The order of the low levels of Li₂H₂⁶⁺ (T shape, R = 1.25 bohr)

Two electrons move in the continuum around fixed nuclei: H(1), H(2) and Li(2) are each a distance R from Li(1), with H(1) and H(2) opposite and Li(2) at right angles to them, where R = 1.25. In atomic units Ĥ = h₁ + h₂ + 1/r₁₂, with h = −∇²/2 − 3/r_Li(1) − 1/r_H(1) − 1/r_H(2) − 3/r_Li(2). Energies omit the nuclear repulsion, 2·3/1.25 + 9/1.25 + 2·3/1.768 + 1/2.5 ≈ 15.794. The point group is C2v, with Li(1) at (0, 0, −0.47), H(1) at (0, 1.25, −0.47), H(2) at (0, −1.25, −0.47) and Li(2) at (0, 0, 0.78). Levels are numbered 1¹A₁, 2¹A₁, … in each sector. How much of their order can be proved?

Bounds are rounded outwards (lower ones down, upper ones up). Gaps come from the printed numbers.

The states of h below −1.46 are counted by the eigenvalues above 1 of its Birman–Schwinger kernel. Expanding that in 2024 Sturmians, with a bound on the rest, shows that eigenvalue number 30 is at most 0.982, so there are only 29: 12×a₁ + 7×b₂ + 7×b₁ + 3×a₂. Gaussian orbitals |i⟩ approximate those, and 4×a₁ + b₂ + 2×b₁ more allow for correlation. Bounds on their residuals prove h ≥ Σ eᵢ|i⟩⟨i| − 1.46(1 − P), where P projects on all 36. These are the main ones used below, with their radius about the centre of charge, their mean inverse distance from each kind of centre (which shows where they sit) and their e:

orbital | √⟨r²⟩ | ⟨1/r_Li(1)⟩ | ⟨1/r_H(1)⟩ | ⟨1/r_Li(2)⟩ | e
1a₁ | 0.723 | 2.32 | 0.74 | 1.47 | −8.825
2a₁ | 0.892 | 1.63 | 0.64 | 2.44 | −7.618
1b₂ | 1.23 | 0.99 | 0.96 | 0.78 | −4.957
1b₁ | 1.21 | 0.97 | 0.63 | 0.87 | −4.468
3a₁ | 1.5 | 1.01 | 0.93 | 0.67 | −4.135
4a₁ | 1.4 | 1.05 | 0.65 | 0.97 | −3.787
2b₂ | 1.6 | 0.71 | 0.69 | 0.87 | −3.413

Without repulsion a configuration has its bare energy, the sum of its e. A state with an electron outside P is only known to lie above −8.825 − 1.46 = −10.285, a ceiling on every bound from these orbitals. Bazley's projection restores part of the repulsion: by Cauchy–Schwarz, 1/r₁₂ is at least the operator that is (Q r₁₂ Q)⁻¹ on a set Q of configurations and 0 elsewhere, so that replacement lowers every level. Here Q holds all 1296 products, and the true Ĥ in the same space gives upper bounds (30 s). Each gap is relative to the level's distance below the one-electron ion at −8.814.

level | leading configuration (uncertified) | its bare energy | lower | upper | gap
1¹A₁ | (1a₁)² 92% | −8.825 − 8.825 = −17.650 | −16.406 | −16.322 | 1.1%
1³A₁ | 1a₁ 2a₁ over 99% | −8.825 − 7.618 = −16.443 | −15.637 | −15.604 | 0.49%
2¹A₁ | 1a₁ 2a₁ 91% | −8.825 − 7.618 = −16.443 | −14.911 | −14.727 | 3.1%
3¹A₁ | (2a₁)² 91% | −7.618 − 7.618 = −15.236 | −13.890 | −13.731 | 3.2%
1³B₂ | 1a₁ 1b₂ 98% | −8.825 − 4.957 = −13.782 | −13.011 | −12.964 | 1.1%
1¹B₂ | 1a₁ 1b₂ 97% | −8.825 − 4.957 = −13.782 | −12.906 | −12.819 | 2.2%
1³B₁ | 1a₁ 1b₁ 98% | −8.825 − 4.468 = −13.293 | −12.499 | −12.470 | 0.79%
1¹B₁ | 1a₁ 1b₁ 97% | −8.825 − 4.468 = −13.293 | −12.387 | −12.329 | 1.7%
2³A₁ | 1a₁ 3a₁ 97% | −8.825 − 4.135 = −12.960 | −12.287 | −12.249 | 1.1%
4¹A₁ | 1a₁ 3a₁ 93% | −8.825 − 4.135 = −12.960 | −12.201 | −12.131 | 2.1%
2¹B₂ | 2a₁ 1b₂ 79% | −7.618 − 4.957 = −12.575 | −11.858 | −11.815 | 1.4%
2³B₂ | 2a₁ 1b₂ 92% | −7.618 − 4.957 = −12.575 | −11.849 | −11.809 | 1.3%
3³A₁ | 1a₁ 4a₁ 96% | −8.825 − 3.787 = −12.612 | −11.836 | −11.790 | 1.5%
5¹A₁ | 1a₁ 4a₁ 90% | −8.825 − 3.787 = −12.612 | −11.732 | −11.632 | 3.5%
3³B₂ | 1a₁ 2b₂ 92% | −8.825 − 3.413 = −12.238 | −11.559 | −11.516 | 1.6%

The same calculation puts every other level at −11.498 or above, so exactly 8·1 + 7·3 = 29 states lie lower, counting each level's spin and spatial degeneracy. The proved order is 1¹A₁ < 1³A₁ < 2¹A₁ < 3¹A₁ < 1³B₂ < 1¹B₂ < 1³B₁ < 1¹B₁ < 2³A₁ < 4¹A₁ < {2¹B₂, 2³B₂, 3³A₁} < 5¹A₁ < 3³B₂, with overlapping enclosures in braces. Repulsion puts 2³B₂ below 5¹A₁, although 2a₁ 1b₂ starts 0.037 above 1a₁ 4a₁.

Separate Temple–Lehmann bounds with correlated Gaussians narrow 1¹A₁ to [−16.328297, −16.328240], 1³A₁ to [−15.6060847, −15.6060562], 2¹A₁ to [−14.74279, −14.74266], 3¹A₁ to [−13.74444, −13.74423] and 1³B₂ to [−12.968720, −12.968279].

Where one configuration makes up at least half of both a triplet and a singlet of the same symmetry, the best of these enclosures test Hund's rule. The means are those of the pure configuration in each spin:

configuration | levels | ⟨r₁₂⟩ | ⟨1/r₁₂⟩ | singlet − triplet | lower level
1a₁ 2a₁ | 1³A₁, 2¹A₁ | 1.34, 0.782 | 0.828, 1.80 | [0.8632662, 0.8634247] | triplet
1a₁ 1b₂ | 1³B₂, 1¹B₂ | 1.40, 1.25 | 0.827, 1.01 | [0.062279, 0.149720] | triplet
1a₁ 1b₁ | 1³B₁, 1¹B₁ | 1.38, 1.24 | 0.843, 1.03 | [0.083, 0.170] | triplet
1a₁ 3a₁ | 2³A₁, 4¹A₁ | 1.60, 1.57 | 0.716, 0.856 | [0.048, 0.156] | triplet
2a₁ 1b₂ | 2³B₂, 2¹B₂ | 1.47, 1.45 | 0.787, 0.852 | [−0.049, 0.034] | undecided
1a₁ 4a₁ | 3³A₁, 5¹A₁ | 1.42, 1.36 | 0.851, 1.05 | [0.058, 0.204] | triplet